Weighted cluster bounds for the Hubbard model on a chain with pentagons and five sites per cell at n = 1

Spin-½ electrons move on an infinite one-dimensional lattice with sites A, B, C, D and E in each cell. Each cell's bonds, with the far end's cell offset in brackets, are of four types:
  α: A–B
  β: A–C, A–D
  γ: A–E, E–A(1)
  δ: B–B(1)
Coordination numbers are 5 for A, 3 for B, 1 for C and D, and 2 for E.

  H = −Σ_bonds t T_ij + Σ_sites U d_i,

with T_ij = Σ_σ (c†_iσ c_jσ + h.c.), n_i = n_i↑ + n_i↓ and d_i = n_i↑ n_i↓. Here t = 1 and U = 2. There is n = 1 electron per site, and e is the ground-state energy per site. How well do clusters of 2 to 8 sites, and stars, bound e from below?

Bounds are rounded outwards (lower ones down, upper ones up), and levels are rounded down unless marked “about”. Unless stated otherwise, gaps and percentages come from the printed numbers.

Single bonds. Sharing each site's terms equally among its bonds writes H − μ Σ n_i, with μ = 1, as a sum of two-site operators h.
  α, 1 per cell (1 = A, 2 = B): h = −T_12 + 0.4 d_1 + (2/3) d_2 − 0.2 n_1 − (1/3) n_2. With N = 0 to 4 electrons the lowest levels are 0, −4/15 − (1/15)√226 ≥ −1.2689, −4/15 − (2/15)√229 ≥ −2.2844, −4/15 − (1/15)√226 ≥ −1.2689 and 0.
  β, 2 per cell (1 = A, 2 = C): h = −T_12 + 0.4 d_1 + 2 d_2 − 0.2 n_1 − n_2. The levels are 0, −0.6 − 0.2√29 ≥ −1.6771, −0.6 − 0.2√109 ≥ −2.6881, −0.6 − 0.2√29 ≥ −1.6771 and 0.
  γ, 2 per cell (1 = A, 2 = E): h = −T_12 + 0.4 d_1 + d_2 − 0.2 n_1 − 0.5 n_2. The levels are 0, −0.35 − 0.05√409 ≥ −1.3612, −0.35 − 0.05√1649 ≥ −2.3804, −0.35 − 0.05√409 ≥ −1.3612 and 0.
  δ, 1 per cell (1 = B, 2 = B): h = −T_12 + (2/3)(d_1 + d_2) − (1/3)(n_1 + n_2). The levels are 0, −4/3, −1/3 − (1/3)√37 ≥ −2.3610, −4/3 and 0.
A cell has ⟨Σ n_i⟩ = 5, so e ≥ [−2.2844 + 2 × (−2.6881) + 2 × (−2.3804) − 2.361 + 1 × 5]/5 ≥ −1.9565.

Stars. Give each site its own terms, with μ = 1, and half of each of its bonds. Its neighbours then enter through a single orbital 2, with hopping ½√(Σt²).
  A: Σt² = 5 × 1², so h = −√1.25 T_12 + 2 d_1 − n_1, with lowest level −0.5 − 0.5√21 ≥ −2.7913 at N = 2.
  B: Σt² = 3 × 1², so h = −√0.75 T_12 + 2 d_1 − n_1, with lowest level −0.5 − 0.5√13 ≥ −2.3028 at N = 2.
  C and D: Σt² = 1², so h = −0.5 T_12 + 2 d_1 − n_1, with lowest level −0.5 − 0.5√5 ≥ −1.6181 at N = 2.
  E: Σt² = 2 × 1², so h = −√0.5 T_12 + 2 d_1 − n_1, with lowest level −2 at N = 2.
So e ≥ [−2.7913 − 2.3028 + 2 × (−1.6181) − 2.0000 + 1 × 5]/5 ≥ −1.0661.

Upper bounds come from trial states. Uncorrelated sites, filled at random so as to minimize just the on-site terms, have energy 0. A Hartree–Fock state (local spins up to 0.40, a net spin of 0.21 per site) gives e ≤ −0.7582. Matrix-product states of bond dimension 16, 40 and 100 give e ≤ −0.7627, −0.7793 and −0.7843, the last with Sᶻ = 1 per cell. A gap is the distance from a lower bound to −0.7843, relative to the energy 0.7843 gained over the uncorrelated sites.

Anderson's clusters. Averaging a ground state over the lattice's symmetries keeps its energy and gives equivalent terms equal means. The equivalent sites are C ~ D. So if a cluster operator h has the same total coefficient, for each type of term, as one cell of H − μ Σ n_i, then 5e − 5μ = ⟨h⟩, which is at least the lowest level λ of h over all sectors of particle number and Sᶻ. Each bound has its own best μ, and a cluster's means refer to a mixture of the lowest states of h with the right density. Several clusters (I, II, …) may share h, and then their λ add. In equal sharing, each of them counts once for every symmetric copy that it has per cell. The table gives the lower bound on e when each total is shared equally, and when the shares are optimized. Sites are named by position, so B1 is site B of cell 1.
row | sites | shape | bonds | largest sector | equal weights | optimized | gap | seconds
(a) | A0 B0 C0; A0 B0 E0; A0 B0 B1 | path; path; path | 1α 1β; 1α 1γ; 1α 1δ | 9 | −1.6672 | −1.6005 | 104% | 0.2
(b) | A0 C0 E0; A0 B0 B1 | path; path | 1β 1γ; 1α 1δ | 9 | −1.3447 | −1.3287 | 69% | 0.1
(c) | A0 B0 C0 E0; A0 B0 E0 B1 | star; path | 1α 1β 1γ; 1α 1γ 1δ | 36 | −1.3316 | −1.2214 | 56% | 0.3
(d) | A0 B0 C0 B1; A0 C0 E0 A1 | path; path | 1α 1β 1δ; 1β 2γ | 36 | −1.3587 | −1.2792 | 63% | 0.2
(e) | A0 B0 C0 E0 B1 | tree | 1α 1β 1γ 1δ | 100 | −1.2178 | −1.2172 | 55% | 0.1
(f) | A0 B0 C0 E0 A1 B1 | 5-ring, one dangling site | 2α 1β 2γ 1δ | 400 | −1.2776 | −1.1628 | 48% | 0.6
(g) | B0 E0 A1 B1 C1 B2 | tree | 1α 1β 1γ 2δ | 400 | −1.1236 | −1.1083 | 41% | 0.4
(h) | A0 B0 C0 D0 E0 A1 B1 | 5-ring, two dangling sites | 2α 2β 2γ 1δ | 1225 | −1.1085 | −1.0400 | 33% | 1
(i) | B0 E0 A1 B1 C1 D1 E1 | tree | 1α 2β 2γ 1δ | 1225 | −0.9719 | −0.9713 | 24% | 1
(j) | A0 B0 C0 D0 E0 A1 B1 C1 | 5-ring, three dangling sites | 2α 3β 2γ 1δ | 4900 | −1.0566 | −1.0352 | 32% | 9
(k) | B0 E0 A1 B1 C1 D1 E1 B2 | tree | 1α 2β 2γ 2δ | 4900 | −0.8805 | −0.8645 | 10% | 3
With equal weights (d), (f) and (j) each lose to some smaller cluster. At equal size, optimized (g) beats (f), (i) beats (h) and (k) beats (j) despite having fewer bonds.

Number the sites as listed, from 1. Row (a) has bonds α 12, β 13 in I, α 12, γ 13 in II and α 12, δ 23 in III. Its optimized weights, at μ = 1, round to
  h on I = −0.37 T_12 − 2 T_13 + 0.07 d_1 − 0.01 d_2 + 4 d_3 − 0.04 n_1 − 2 n_3.
  h on II = −0.42 T_12 − 2 T_13 + 1.93 d_1 + 2 d_3 − 0.96 n_1 − n_3.
  h on III = −0.21 T_12 − T_23 + 1.3 d_2 + 0.71 d_3 − 0.65 n_2 − 0.35 n_3.
With 0, 1, 2, … electrons the lowest levels are about 0.00, −3.26, −5.220, −5.222, −5.229, −3.28, −0.02 on I; 0.00, −3.01, −5.178, −5.179, −5.178, −3.00, 0.01 on II; 0.00, −1.53, −2.600, −2.601, −2.600, −1.52, 0.01 on III. The proved minima give e ≥ [−5.2295 − 5.1793 − 2.6006 + 1 × 5]/5 ≥ −1.6019. A separate certificate, not shown, has less rounded coefficients, and its own minima over all particle numbers give −1.6005.

Row (f) has bonds α 12 56, β 13, γ 14 45, δ 26. Its optimized weights, at μ = 0.99, round to
  h = −0.76 T_12 − 0.24 T_56 − 2 T_13 − 1.71 T_14 − 0.29 T_45 − T_26 + 2.42 d_1 − 0.42 d_5 + 1.18 d_2 + 0.82 d_6 + 4 d_3 + 2 d_4 − 1.22 n_1 + 0.23 n_5 − 0.58 n_2 − 0.41 n_6 − 1.98 n_3 − 0.99 n_4.
The levels are about 0.00, −4.16, −7.50, −8.96, −10.04, −10.762, −10.763, −10.765, −10.00, −8.90, −7.41, −4.07, 0.10. The proved minimum gives e ≥ [−10.7655 + 0.99 × 5]/5 = −1.1631. A separate certificate with less rounded coefficients gives −1.1628.

Row (g) has bonds α 34, β 35, γ 23, δ 14 46. Its optimized weights, at μ = 1, round to
  h = −T_34 − 2 T_35 − 2 T_23 − (T_14 + T_46)/2 + 2 d_3 + 2 d_4 + 4 d_5 + 2 d_2 − n_3 − n_4 − 2 n_5 − n_2.
The levels are about 0.00, −4.28, −7.88, −9.17, −9.96, −10.541, −10.541, −10.541, −9.96, −9.17, −7.88, −4.28, 0.00. The proved minimum gives e ≥ [−10.5413 + 1 × 5]/5 ≥ −1.1083.

Row (k) has bonds α 34, β 35 36, γ 23 37, δ 14 48. In its certificate, at μ = 1, h is the sum over rows of the coefficient times the average of the operators.
operators | equal share | mean at equal shares (uncertified) | optimized coefficient, rounded
d_i on B, total 2:
  d_1, d_8 | 2/3 | 0.12 | 0
  d_4 | 1/3 | 0.21 | 2
n_i on B, total −1:
  n_1, n_8 | 2/3 | 1.00 | 0
  n_4 | 1/3 | 1.00 | −1
The terms that leave no choice add −T_34 − 2(T_35 + T_36)/2 − 2(T_23 + T_37)/2 − (T_14 + T_48)/2 + 2 d_3 + 4(d_5 + d_6)/2 + 2(d_2 + d_7)/2 − n_3 − 2(n_5 + n_6)/2 − (n_2 + n_7)/2.
The levels are about 0.00, −3.17, −5.86, −7.00, −7.82, −8.47, −9.00, −9.322, −9.322, −9.322, −9.00, −8.47, −7.82, −7.00, −5.86, −3.17, 0.00. The proved minimum gives e ≥ [−9.3224 + 1 × 5]/5 ≥ −0.8645. Equal weights let ⟨d_4⟩ exceed ⟨d_1⟩ by 0.09, and the optimum brings both to about 0.18.

Reweighting (k) gains 0.0160, or 17% of its gap at equal weights. By the unrounded bounds of separate runs, reweighting only d_i gives 17% of that gain and only n_i gives under 1%.

The gap 0.0802 of (k) splits among the terms of H by the difference of their uncertified means:
term | coefficient per site | mean in the bound | in the best trial state | part of the gap
T_ij on α bonds | −0.2 | 0.679 | 0.606 | 0.015
T_ij on β bonds | −0.4 | 0.827 | 0.937 | −0.044
T_ij on γ bonds | −0.4 | 0.987 | 0.847 | 0.056
T_ij on δ bonds | −0.2 | 1.265 | 1.101 | 0.033
d_i on A | 0.4 | 0.212 | 0.207 | −0.002
d_i on B | 0.4 | 0.183 | 0.193 | 0.004
d_i on C and D | 0.8 | 0.067 | 0.075 | 0.006
d_i on E | 0.4 | 0.097 | 0.126 | 0.012

Result: −0.8645 ≤ e ≤ −0.7843, a gap of 10%. The lower bound comes from row (k), as worked above. The best mean-field energy found, −0.7582, is too high by 0.0261 to 0.1063.